Boundary terms in a cluster bound for the t–J model on the diamond lattice at n = 1/3

Spin-½ electrons move on an infinite three-dimensional lattice with sites A and B in each cell, and the operators c are projected so that no site is doubly occupied. Each cell's bonds, with the far end's cell offset in brackets, are A–B, B–A(1,0,0), B–A(0,1,0), B–A(0,0,1). Each site has four bonds.

  H = Σ_bonds [−t T_ij + J(S_i·S_j − (1/4) n_i n_j)],

with T_ij = Σ_σ (c†_iσ c_jσ + h.c.), n_i = n_i↑ + n_i↓ and S_i the spin at i. Here t = 1 and J = 0.5. There are n = 1/3 electrons per site, or 2/3 per cell, and e is the ground-state energy per site.

Take the cluster A001 B001 B010 A011 B100 A101, with sites numbered 1 to 6 in that order. Sites are named by position, so B100 is site B of cell (1,0,0). Which equalities between the means of equivalent operators raise its lower bound on e most, starting from equal weights?

Bounds are rounded outwards (lower ones down, upper ones up). Gaps and percentages come from the printed numbers.

Averaging a ground state over the lattice's symmetries keeps its energy and gives equivalent terms equal means. All sites are equivalent. So if a cluster operator h has the same total coefficient, for each type of term, as one cell of H − μ Σ n_i, then 2e − (2/3)μ = ⟨h⟩, which is at least the lowest level λ of h over all sectors of particle number and Sᶻ. Each bound has its own best μ, and a cluster's means refer to a mixture of the lowest states of h with the right density. The cluster has the bonds 12 24 26 34 56. Equal weights give
  h = −0.8(T_12 + T_24 + T_26 + T_34 + T_56) + 0.4(S_1·S_2 + S_2·S_4 + S_2·S_6 + S_3·S_4 + S_5·S_6) − 0.1(n_1 n_2 + n_2 n_4 + n_2 n_6 + n_3 n_4 + n_5 n_6) − μ[(1/3)(n_1 + n_2 + n_3 + n_4 + n_5 + n_6)],
and e ≥ −1.2460 at μ ≈ −1.41. The largest sector has 90 states. Some of the means that should agree are (uncertified)
  T_12 0.511, T_24 0.603, T_34 0.623;
  S_1·S_2 −0.022, S_2·S_4 −0.095, S_3·S_4 −0.010;
  n_1 n_2 0.029, n_2 n_4 0.126, n_3 n_4 0.013;
  n_1 0.182, n_2 0.455, n_3 0.243, n_4 0.439.

Upper bounds come from trial states. Uncorrelated sites, filled at random, have energy −1/36. A Fermi sea with one fixed spin direction on each site (a net spin of 0.17 per site) gives e ≤ −0.7570. Separate rods holding 3/4 of the bonds, in matrix-product states of bond dimension 50, give e ≤ −0.6855. A gap is the distance from a lower bound to −0.7570, relative to the energy −1/36 + 0.7570 ≈ 0.7292 gained over the uncorrelated sites.

If operators F and G are equivalent in the lattice, a multiple of F − G may be added to h, and the best one forces ⟨F⟩ = ⟨G⟩. Below, operators are averaged over the permutations generated by (3 5)(4 6). We write S_ij = ½ c†_i σ c_j + h.c. (σ being the Pauli matrices). For the five types of operator whose means disagree most, among simple ones on up to three orbitals, imposing just the most violated relation gives
  n_2 − n_1, with mean 0.273: e ≥ −1.2126;
  n_4 T_26 − n_3 T_24, with mean 0.225: e ≥ −1.1991;
  n_2 T_46 − n_4 T_23, with mean 0.172: e ≥ −1.2148;
  S_3·S_24 − S_4·S_26, with mean 0.169: e ≥ −1.2002;
  n_2 T_36 − n_3 T_45, with mean 0.169: e ≥ −1.2190.
Each step below makes such trials and keeps the best, reoptimizing all coefficients. An arrow is a translation, and ~ another symmetry.
step | F | G | their sites | ⟨F⟩, ⟨G⟩ before | both after | lower bound | its rise as a share of the starting gap
1 | n_4 T_26 | n_3 T_24 | A011 B001 A101 ~ B010 B001 A011 | 0.292, 0.067 | 0.161 | −1.1991 | 10%
2 | n_2 | n_1 | B001 ~ A001 | 0.465, 0.205 | 0.386 | −1.1722 | 5.5%
3 | n_2 T_13 | n_3 T_45 | B001 A001 B010 ~ B010 A011 B100 | 0.159, 0.068 | 0.102 | −1.1617 | 2.1%
4 | n_4 T_25 | n_1 T_23 | A011 B001 B100 ~ A001 B001 B010 | 0.134, 0.086 | 0.114 | −1.1542 | 1.5%
5 | n_2 T_36 | n_3 T_45 | B001 B010 A101 ~ B010 A011 B100 | 0.148, 0.093 | 0.124 | −1.1491 | 1.0%
6 | n_4 T_56 | n_1 T_34 | A011 B100 A101 ~ A001 B010 A011 | 0.162, 0.137 | 0.148 | −1.1483 | 0.2%
7 | n_4 T_25 | n_4 T_35 | A011 B001 B100 ~ A011 B010 B100 | 0.116, 0.099 | 0.115 | −1.1465 | 0.4%
8 | n_2 n_3 | n_3 n_5 | B001 B010 ~ B010 B100 | 0.083, 0.076 | 0.081 | −1.1462 | 0.1%
9 | S_3·S_14 | S_4·S_25 | B010 A001 A011 ~ A011 B001 B100 | −0.081, −0.087 | −0.087 | −1.1457 | 0.1%

At step 3 the largest mismatch, 0.108 between T_12 and T_34, would have gained 0.0041, against 0.0105 for the one kept. Steps 1, 3, 4, 5, 6, 7, 8 and 9 bring in operators that h did not contain. Rounded to three decimals, the final certificate, at μ = −2.186, adds to h
  −0.129(n_4 T_26 − n_3 T_24) − 0.058(n_2 − n_1) − 0.212(n_2 T_13 − n_3 T_45) − 0.221(n_4 T_25 − n_1 T_23) + 0.559(n_2 T_36 − n_3 T_45) + 0.662(n_4 T_56 − n_1 T_34) + 1.199(n_4 T_25 − n_4 T_35) + 0.618(n_2 n_3 − n_3 n_5) + 0.591(S_3·S_14 − S_4·S_25).
With 0, 1, 2, … electrons the lowest levels are about 0.00, −0.834, −0.834, −0.834, −0.41, 0.82, 2.88. The proved minimum gives e ≥ [−0.8342 − 2.186 × 2/3]/2 ≥ −1.1458. A separate certificate, not shown, has less rounded coefficients, and its own minimum over all particle numbers gives −1.1457.

Optimizing the weights of H's terms imposes 9 relations and gives −1.1594. Whole families add to that:
family | more relations | lower bound | share of that gap closed
+ T_ij | 4 | −1.1457 | 3.4%
+ n_i n_j | 4 | −1.1457 | 3.4%
+ n_k T_ij | 21 | −1.1457 | 3.4%
+ S_k·S_ij | 21 | −1.1457 | 3.4%
+ S_i·S_j | 4 | −1.1458 | 3.4%
+ the families on up to two orbitals together | 12 | −1.1457 | 3.4%
+ the families on up to three orbitals together | 81 | −1.1457 | 3.4%
The single families' largest mismatches at the optimized weights are T_35 0.566 against T_23 0.469; n_2 n_3 0.092 against n_3 n_5 0.046; n_2 T_35 0.185 against n_3 T_25 0.131; S_3·S_25 −0.098 against S_2·S_35 −0.139; S_3·S_5 −0.035 against S_2·S_3 −0.069.
The families n_k n_i n_j and n_k S_i·S_j, with 27 relations in all, gain next to nothing alone and have no row. The last row took <0.1 s from a warm start, and the nine chosen relations reach 100% of its gain over their starting point.

The gap 0.3887 of the best bound splits among the terms of H by the difference of their uncertified means:
term | coefficient per site | mean in the bound | in the best trial state | part of the gap
T_ij | −2 | 0.544 | 0.379 | 0.330
S_i·S_j | 1 | −0.044 | 0.019 | 0.063
n_i n_j | −0.25 | 0.058 | 0.075 | −0.004

Result: −1.1457 ≤ e ≤ −0.7570, a gap of 53%. The lower bound comes from the separate certificate for step 9.